Sums of squares for a spin-½ chain with XIZ, YXY and Z terms

Each site n ∈ ℤ has a spin ½, with Pauli matrices Xₙ, Yₙ, Zₙ, and

H = Σₙ [−XₙZₙ₊₂ + YₙXₙ₊₁Yₙ₊₂ − Zₙ].

Bound the ground-state energy per site, e, by writing H as a constant plus squares.

Bounds are rounded outwards (lower ones down, upper ones up), but values after ≈ are rounded to the nearest. Gaps come from the printed numbers.

Term by term, e ≥ −3. Anticommuting terms do better: (Y₁X₂Y₃ − X₃Z₅ − Z₃)² = 3, so e ≥ −√3 ≥ −1.733.

A square A†A has a nonnegative mean, and a Pauli string's lies in [−1, 1]. Write ≃ for equality once summed over translates.
A = 5 − 3Z₃ − 3X₃Z₅ + 3Y₁X₂Y₃ has A†A = 52 − 30Z₃ − 30X₃Z₅ + 30Y₁X₂Y₃ ≃ 52 − 30Z₁ − 30X₁Z₃ + 30Y₁X₂Y₃.
The summand of H is then ≃ (1/30) A†A − 26/15, so e ≥ −26/15 ≈ −1.7333. That does no better than the anticommuting sets.

Matrix-product states of bond dimension χ give e ≤ −1.345 (χ = 2), −1.401 (χ = 4), −1.406 (χ = 8), −1.410 (χ = 16) and −1.411 (χ = 32). The best product state found has −1.299, which puts the correlation energy at about 0.112. Gaps to −1.411 below are fractions of that.

A semidefinite program finds the best squares built from all strings, of limited length, in a window of sites, with leftover terms of H bounded by their size:

most factors | most sites spanned | window | strings | e ≥ | gap | time
1 | 1 | 4 | 13 | −2.415 | 896% | 0.01 s
1 | 1 | 12 | 37 | −2.368 | 854% | 0.02 s
2 | 2 | 4 | 40 | −1.723 | 279% | 0.02 s
2 | 2 | 10 | 112 | −1.694 | 253% | 0.3 s
2 | 3 | 6 | 100 | −1.554 | 128% | 0.2 s
3 | 3 | 4 | 112 | −1.634 | 199% | 0.1 s
3 | 3 | 6 | 208 | −1.479 | 61% | 2 s
2 | 3 | 10 | 184 | −1.539 | 114% | 3 s

So −1.479 ≤ e ≤ −1.411. The lower bound comes from the row (3, 3, 6), by a separate certificate that is not printed. The row (2, 3, 6) falls from −1.554 to −1.590 when the squares may not use Yₙ anywhere, −1.589 without Xₙ, −1.576 without XₙYₙ₊₁, −1.568 without YₙYₙ₊₂, −1.568 without ZₙZₙ₊₂, −1.565 without YₙXₙ₊₁, −1.563 without YₙZₙ₊₁ and −1.563 without YₙYₙ₊₁. Other strings, which it uses no more than these, were not tested.

uncertified mean | best row's optimum | trial state
XₙZₙ₊₂ | 0.472 | 0.365
YₙXₙ₊₁Yₙ₊₂ | −0.564 | −0.400
Zₙ | 0.442 | 0.647